The occupation of 9σ in AlS⁺ from density matrices under an energy cap

AlS⁺ has a bond of 2.01 Å, with z pointing from Al to S. Ĥ is the Coulomb Hamiltonian of 8 electrons (20 more are frozen) in 8 orbitals: 7σ² 8σ² 3π⁴ of Hartree–Fock (RHF) in cc-pVTZ, and the 4 virtual combinations closest to the STO-3G space. Its rounded integrals define a finite-basis problem, not the continuum one. Energies are in mEh, with totals counted from E(RHF) = −639.129 Eh. The Fock levels are 7σ −1123 (85% on S), 8σ −680 (53% on Al), 3π −595 (87% on S), 9σ −268 (65% on Al), 4π −17 (87% on Al) and 10σ 280 (66% on Al). Percentages are uncertified weights of orbitals on atoms and, below, of vectors in excitations i → a of the RHF determinant (only the largest are listed).

ψ is the lowest of 492 ¹A₁ states (in C₂v), and A is the occupation of 9σ, the number of electrons in that orbital. Operators are projected on these states. Enclose ⟨A⟩ in ψ by semidefinite programs over the 352 elements of the one- and two-electron density matrices, given the electron number N, the spin S and an upper bound U on the energy. Bounds are rounded outwards. Widths are taken from the printed bounds; other table entries, intermediate steps and diagnostics use unrounded values.

The one-electron matrix of A has the rounded eigenvalues 0 (×7), 1. Filling the unrounded ones from either end with 4 pairs gives A₋ = 0 ≤ A ≤ A₊ = 2. Every state has ⟨O†O⟩ ≥ 0 for O ~ aa (D), a†a† (Q) and a†a (G), and ⟨O†O + OO†⟩ ≥ 0 for aaa (T1) and a†aa (T2). For O ~ a†a that keep its spin and spatial symmetry, the eigenstate ψ also obeys 8 Brillouin equations ⟨[Ĥ, O]⟩ = 0 (B) and, being the lowest, stability, ⟨[O†, [Ĥ, O]]⟩ ≥ 0 (St). So ⟨A⟩ lies between the extremes of A over all density matrices that pass these tests and have ⟨Ĥ⟩ ≤ U; no gap is needed. With U = −67.50, from full CI, verified dual solutions give these intervals, whose widths are in units of 0.109, the distance from RHF's 0 to the uncertified true 0.109:
conditions | largest block | seconds | energy ≥ | ⟨A⟩ | width
D and occupations ≤ 2 | 16 | 0.33 | −1701 | [A₋, A₊] | 18
DQ | 16 | 0.56 | −443 | [A₋, 1.93] | 18
DQG | 24 | 1.2 | −75.6 | [0.03, 0.52] | 4.5
DQG + B | 24 | 1.2 | −75.6 | [0.03, 0.52] | 4.5
DQG + T1 + T2 | 160 | 33 | −67.86 | [0.088, 0.138] | 0.46
DQG + T1 + T2 + B | 160 | 35 | −67.86 | [0.088, 0.138] | 0.46

B removes under 3% of the DQG width. It cannot raise the energy bound, since the relaxed set is closed under orbital rotations. T1 and T2 take the distance from that bound to U from 8.1 to 0.36, for which a square-root law predicts a width of 0.49×√(0.36/8.1) ≈ 0.10; it is 0.05. Keeping occupations between 0 and 2, DQG + B gives [0.02, 1.14] without D, [0.02, 1.18] without Q and [0.00, 1.89] without G.

On states of this N and S, with the squares O†O sorted by O's spin, the DQG certificates read, with rounded multipliers, A − 0.03 ⪰ 0.00382(U − Ĥ) + squares, whose mean in ψ includes 52% from singlet G, 26% from triplet G and 11% from singlet Q; and 0.52 − A ⪰ 0.0330(U − Ĥ) + squares, whose mean in ψ includes 46% from singlet G, 16% from triplet G and 15% from singlet D. DQG's extreme one-electron density matrices (uncertified) differ most in:
element | of A | at the minimum | in ψ | at the maximum
9σ | 1 | 0.039 | 0.109 | 0.514
3π (one orbital) | 0 | 1.970 | 1.971 | 1.776
8σ | 0 | 1.953 | 1.881 | 1.863
8σ–9σ | 0 | −0.007 | 0.014 | −0.076
The minimum has |⟨[Ĥ, O]⟩| = 8.6 for the rotation of 7σ into 9σ, and a violated doublet T2 condition, led by a†(4π) a(4π) a(8σ). The maximum has |⟨[Ĥ, O]⟩| = 4.6 for the rotation of 8σ into 9σ, and a violated doublet T2 condition, led by a†(4π) a(4π) a(3π).

Looser caps give these intervals, beside the extremes over genuine states under the same cap:
cap U | all ¹A₁ states (uncertified) | DQG | DQG + B | DQG + B + St
none | – | [A₋, A₊] | [A₋, A₊] | [A₋, A₊]
0 (RHF) | [0.00, 0.75] | [A₋, 1.42] | [A₋, 1.36] | [A₋, 1.36]
−62.8 (CISD) | [0.04, 0.21] | [0.02, 0.66] | [0.02, 0.66] | [0.02, 0.66]
−67.50 (full CI) | [0.1048, 0.1126] | [0.03, 0.52] | [0.03, 0.52] | [0.03, 0.52]